Bounds on He₃H₂⁶⁺ (line, R = 1.5 bohr) carried over from other molecules

Two electrons move in the continuum around fixed nuclei: He(1), He(2), H(1), H(2) and He(3) lie on a line in that order, with spacing R, where R = 1.5. In atomic units Ĥ = h₁ + h₂ + 1/r₁₂, with h = −∇²/2 − 2/r_He(1) − 2/r_He(2) − 1/r_H(1) − 1/r_H(2) − 2/r_He(3). Energies omit the nuclear repulsion, 1/1.5 + 2·2/1.5 + 4/1.5 + 3·2/3 + 2/4.5 + 4/4.5 + 4/6 = 10. The point group is C∞v, of whose rotations about the z axis only multiples of 45° are used to sort the states. How well do certified results for other charges and sizes bound the energy E of its lowest singlet and triplet, with no new integral?

Bounds are rounded outwards (lower ones down, upper ones up), with L/κ and its weighted sum rounded down and the cost of missing charge up. Percentages come from the printed numbers.

Let another molecule have the certified lower bound L, and fit on some of these centres when enlarged κ times. Scaling gives κT − ΣZ/r + 1/r₁₂ ≥ L/κ with its charges Z, where T is the kinetic energy. From a library of solved molecules of comparable charge and size, a linear program picks some, with weights w that use no more repulsion than Ĥ has (Σw ≤ 1), and leave a share t = 1 − Σwκ ≥ 0 of T. If charges totalling z are missing once w is rounded down, they and tT are bounded like a hydrogenic atom, which costs z²/t for singlets and 5z²/(8t) for triplets. Then E is at least Σ wL/κ less that cost. Each row names a molecule, its charges and the centres that it is put on, and κ is the first two centres' distance here over that in the molecule (rounded up if irrational).

singlets of diatomics | L | κ | Z at He(1) | Z at He(2) | Z at H(1) | Z at H(2) | Z at He(3) | L/κ | w
Li₂⁴⁺ (3, 3) on He(1), He(2) | −11.539 | 1.5/2 = 0.75 | 3 | 3 | 0 | 0 | 0 | −15.386 | 11/45
Li₂⁴⁺ (3, 3) on H(2), He(3) | −11.539 | 1.5/2 = 0.75 | 0 | 0 | 0 | 3 | 3 | −15.386 | 1/3
B₂⁸⁺ (5, 5) on He(1), He(2) | −32.327 | 1.5/1.25 = 1.2 | 5 | 5 | 0 | 0 | 0 | −26.940 | 1/15
B₂⁸⁺ (5, 5) on H(1), He(3) | −29.508 | 3/2 = 1.5 | 0 | 0 | 5 | 0 | 5 | −19.672 | 0.2
C₂¹⁰⁺ (6, 6) on He(1), He(2) | −44.857 | 1.5/1.25 = 1.2 | 6 | 6 | 0 | 0 | 0 | −37.381 | 7/45
weighted sum |  | 1 | 2 | 2 | 1 | 1 | 2 | −20.4350 | 1

No charge is missing, so E ≥ −20.4350.

singlets of up to four centres | L | κ | Z at He(1) | Z at He(2) | Z at H(1) | Z at H(2) | Z at He(3) | L/κ | w
Be₃¹⁰⁺ (4, 4, 4) on He(1), H(1), He(3) | −27.140 | 3/1.25 = 2.4 | 4 | 0 | 4 | 0 | 4 | −11.309 | 1/44
Li₂H₂⁶⁺ (3, 1, 1, 3) on He(1), He(2), H(2), He(3) | −12.173 | 1.5/1.25 = 1.2 | 3 | 1 | 0 | 1 | 3 | −10.145 | 2/11
Li₃H⁸⁺ (3, 3, 1, 3) on He(1), He(2), H(2), He(3) | −17.509 | 1.5/1 = 1.5 | 3 | 3 | 0 | 1 | 3 | −11.673 | 8/33
Li₃He⁹⁺ (3, 3, 2, 3) on He(1), He(2), H(2), He(3) | −18.365 | 1.5/1 = 1.5 | 3 | 3 | 0 | 2 | 3 | −12.244 | 2/33
He₃H⁵⁺ (2, 2, 1, 2) on He(2), H(1), H(2), He(3) | −6.536 | 1.5/2.5 = 0.6 | 0 | 2 | 2 | 1 | 2 | −10.894 | 5/22
He₃H⁵⁺ (2, 2, 2, 1) on He(1), He(2), H(1), H(2) | −7.055 | 1.5/2.5 = 0.6 | 2 | 2 | 2 | 1 | 0 | −11.759 | 5/22
weighted sum |  | 1 | 2 | 2 | 1 | 1 | 2 | −10.8219 | 127/132

No charge is missing, so E ≥ −10.8219.

singlets of up to five centres | L | κ | Z at He(1) | Z at He(2) | Z at H(1) | Z at H(2) | Z at He(3) | L/κ | w
Be₃¹⁰⁺ (4, 4, 4) on He(1), He(2), H(1) | −27.140 | 1.5/1.25 = 1.2 | 4 | 4 | 4 | 0 | 0 | −22.617 | 0.075
Li₂H₂⁶⁺ (3, 1, 1, 3) on He(1), He(2), H(2), He(3) | −12.173 | 1.5/1.25 = 1.2 | 3 | 1 | 0 | 1 | 3 | −10.145 | 0.1
Li₃H⁸⁺ (3, 3, 1, 3) on He(1), He(2), H(2), He(3) | −17.509 | 1.5/1 = 1.5 | 3 | 3 | 0 | 1 | 3 | −11.673 | 0.225
Li₃He⁹⁺ (3, 3, 2, 3) on He(1), He(2), H(2), He(3) | −18.365 | 1.5/1 = 1.5 | 3 | 3 | 0 | 2 | 3 | −12.244 | 0.075
LiHe₂H⁶⁺ (3, 1, 2, 2) on He(3), H(2), H(1), He(2) | −9.972 | 1.5/2 = 0.75 | 0 | 2 | 2 | 1 | 3 | −13.296 | 0.1
H₅³⁺ (1, 1, 1, 1, 1) on He(1), He(2), H(1), H(2), He(3) | −2.800 | 1.5/3 = 0.5 | 1 | 1 | 1 | 1 | 1 | −5.600 | 0.35
He₄H⁷⁺ (2, 2, 2, 1, 2) on He(1), He(2), H(1), H(2), He(3) | −11.787 | 1.5/1.25 = 1.2 | 2 | 2 | 2 | 1 | 2 | −9.823 | 0.075
weighted sum |  | 1 | 2 | 2 | 1 | 1 | 2 | −10.2819 | 1

No charge is missing, so E ≥ −10.2819. From above, the library's best singlet trial function for this shape, that of He₂H₃⁵⁺ (2, 2, 1, 1, 1) on He(1), He(2), H(1), H(2), He(3), with κ = 1, has T ≤ 3.460, 1/r₁₂ ≤ 0.855 and Σ1/r ≥ 2.210 at He(1), 3.024 at He(2), 1.165 at H(1), 0.611 at H(2) and 0.414 at He(3), so E ≤ 3.460 + (0.855 − 2·2.210 − 2·3.024 − 1.165 − 0.611 − 2·0.414) ≤ −8.757.

triplets of diatomics | L | κ | Z at He(1) | Z at He(2) | Z at H(1) | Z at H(2) | Z at He(3) | L/κ | w
Li₂⁴⁺ (3, 3) on He(1), He(2) | −11.508 | 1.5/2 = 0.75 | 3 | 3 | 0 | 0 | 0 | −15.344 | 6/23
BeLi⁵⁺ (4, 3) on He(3), H(2) | −15.518 | 1.5/2 = 0.75 | 0 | 0 | 0 | 3 | 4 | −20.691 | 2/23
Be₂⁶⁺ (4, 4) on He(2), H(2) | −18.805 | 3/2.5 = 1.2 | 0 | 4 | 0 | 4 | 0 | −15.671 | 0.05
Be₂⁶⁺ (4, 4) on H(1), He(3) | −18.805 | 3/2.5 = 1.2 | 0 | 0 | 4 | 0 | 4 | −15.671 | 0.25
BBe⁷⁺ (5, 4) on He(1), He(2) | −25.865 | 1.5/1.5 = 1 | 5 | 4 | 0 | 0 | 0 | −25.865 | 2/23
BBe⁷⁺ (5, 4) on He(3), H(2) | −25.865 | 1.5/1.5 = 1 | 0 | 0 | 0 | 4 | 5 | −25.865 | 3/23
CB⁹⁺ (6, 5) on He(1), He(2) | −38.546 | 1.5/1.25 = 1.2 | 6 | 5 | 0 | 0 | 0 | −32.122 | 3/23
weighted sum |  | 572/575 | 2 | 228/115 | 1 | 113/115 | 2 | −20.3160 | 229/230

With z = 2/115 + 2/115 and t = 3/575, E ≥ −20.3160 − 0.1450 = −20.4610.

triplets of up to four centres | L | κ | Z at He(1) | Z at He(2) | Z at H(1) | Z at H(2) | Z at He(3) | L/κ | w
Be₃¹⁰⁺ (4, 4, 4) on He(1), H(1), He(3) | −26.610 | 3/1.25 = 2.4 | 4 | 0 | 4 | 0 | 4 | −11.088 | 1/44
Li₂H₂⁶⁺ (3, 1, 1, 3) on He(1), He(2), H(2), He(3) | −12.173 | 1.5/1.25 = 1.2 | 3 | 1 | 0 | 1 | 3 | −10.145 | 2/11
Li₃H⁸⁺ (3, 3, 1, 3) on He(1), He(2), H(2), He(3) | −16.507 | 1.5/1 = 1.5 | 3 | 3 | 0 | 1 | 3 | −11.005 | 8/33
Li₃He⁹⁺ (3, 3, 2, 3) on He(1), He(2), H(2), He(3) | −18.131 | 1.5/1 = 1.5 | 3 | 3 | 0 | 2 | 3 | −12.088 | 2/33
He₃H⁵⁺ (2, 2, 1, 2) on He(2), H(1), H(2), He(3) | −6.503 | 1.5/2.5 = 0.6 | 0 | 2 | 2 | 1 | 2 | −10.839 | 5/22
He₃H⁵⁺ (2, 2, 2, 1) on He(1), He(2), H(1), H(2) | −7.023 | 1.5/2.5 = 0.6 | 2 | 2 | 2 | 1 | 0 | −11.705 | 5/22
weighted sum |  | 1 | 2 | 2 | 1 | 1 | 2 | −10.6207 | 127/132

No charge is missing, so E ≥ −10.6207.

triplets of up to five centres | L | κ | Z at He(1) | Z at He(2) | Z at H(1) | Z at H(2) | Z at He(3) | L/κ | w
Be₃¹⁰⁺ (4, 4, 4) on He(1), He(2), H(1) | −26.610 | 1.5/1.25 = 1.2 | 4 | 4 | 4 | 0 | 0 | −22.175 | 0.075
Li₂H₂⁶⁺ (3, 1, 1, 3) on He(1), He(2), H(2), He(3) | −12.173 | 1.5/1.25 = 1.2 | 3 | 1 | 0 | 1 | 3 | −10.145 | 0.1
Li₃H⁸⁺ (3, 3, 1, 3) on He(1), He(2), H(2), He(3) | −16.507 | 1.5/1 = 1.5 | 3 | 3 | 0 | 1 | 3 | −11.005 | 0.225
Li₃He⁹⁺ (3, 3, 2, 3) on He(1), He(2), H(2), He(3) | −18.131 | 1.5/1 = 1.5 | 3 | 3 | 0 | 2 | 3 | −12.088 | 0.075
LiHe₂H⁶⁺ (3, 1, 2, 2) on He(3), H(2), H(1), He(2) | −9.888 | 1.5/2 = 0.75 | 0 | 2 | 2 | 1 | 3 | −13.184 | 0.1
H₅³⁺ (1, 1, 1, 1, 1) on He(1), He(2), H(1), H(2), He(3) | −2.789 | 1.5/3 = 0.5 | 1 | 1 | 1 | 1 | 1 | −5.578 | 0.35
He₄H⁷⁺ (2, 2, 2, 1, 2) on He(1), He(2), H(1), H(2), He(3) | −11.339 | 1.5/1.25 = 1.2 | 2 | 2 | 2 | 1 | 2 | −9.450 | 0.075
weighted sum |  | 1 | 2 | 2 | 1 | 1 | 2 | −10.0398 | 1

No charge is missing, so E ≥ −10.0398. From above, the library's best triplet trial function for this shape, that of He₂H₃⁵⁺ (2, 1, 1, 2, 1) on He(3), H(2), H(1), He(2), He(1), with κ = 1, has T ≤ 3.821, 1/r₁₂ ≤ 0.248 and Σ1/r ≥ 2.059 at He(3), 1.180 at H(2), 1.111 at H(1), 2.211 at He(2) and 0.834 at He(1), so E ≤ 3.821 + (0.248 − 2·2.059 − 1.180 − 1.111 − 2·2.211 − 2·0.834) ≤ −8.430.

Solving this system directly shows the losses. In brackets is each bound's distance from the direct upper bound, relative to the ionization energy (the ion's ground energy, from a separate trial function, less this level's upper bound: −4.877 + 8.767 = 3.890 for ¹Σ⁺, −4.877 + 8.538 = 3.661 for ³Σ⁺):

spin | direct enclosure | direct, without electron repulsion | carried lower bounds | carried upper bound
singlet | [−8.76904, −8.76747] | −9.758 (25%) | −20.4350 (300%), −10.8219 (53%), −10.2819 (39%) | −8.757 (0.27%)
triplet | [−8.54077, −8.53899] | −8.883 (9.4%) | −20.4610 (326%), −10.6207 (57%), −10.0398 (41%) | −8.430 (3.0%)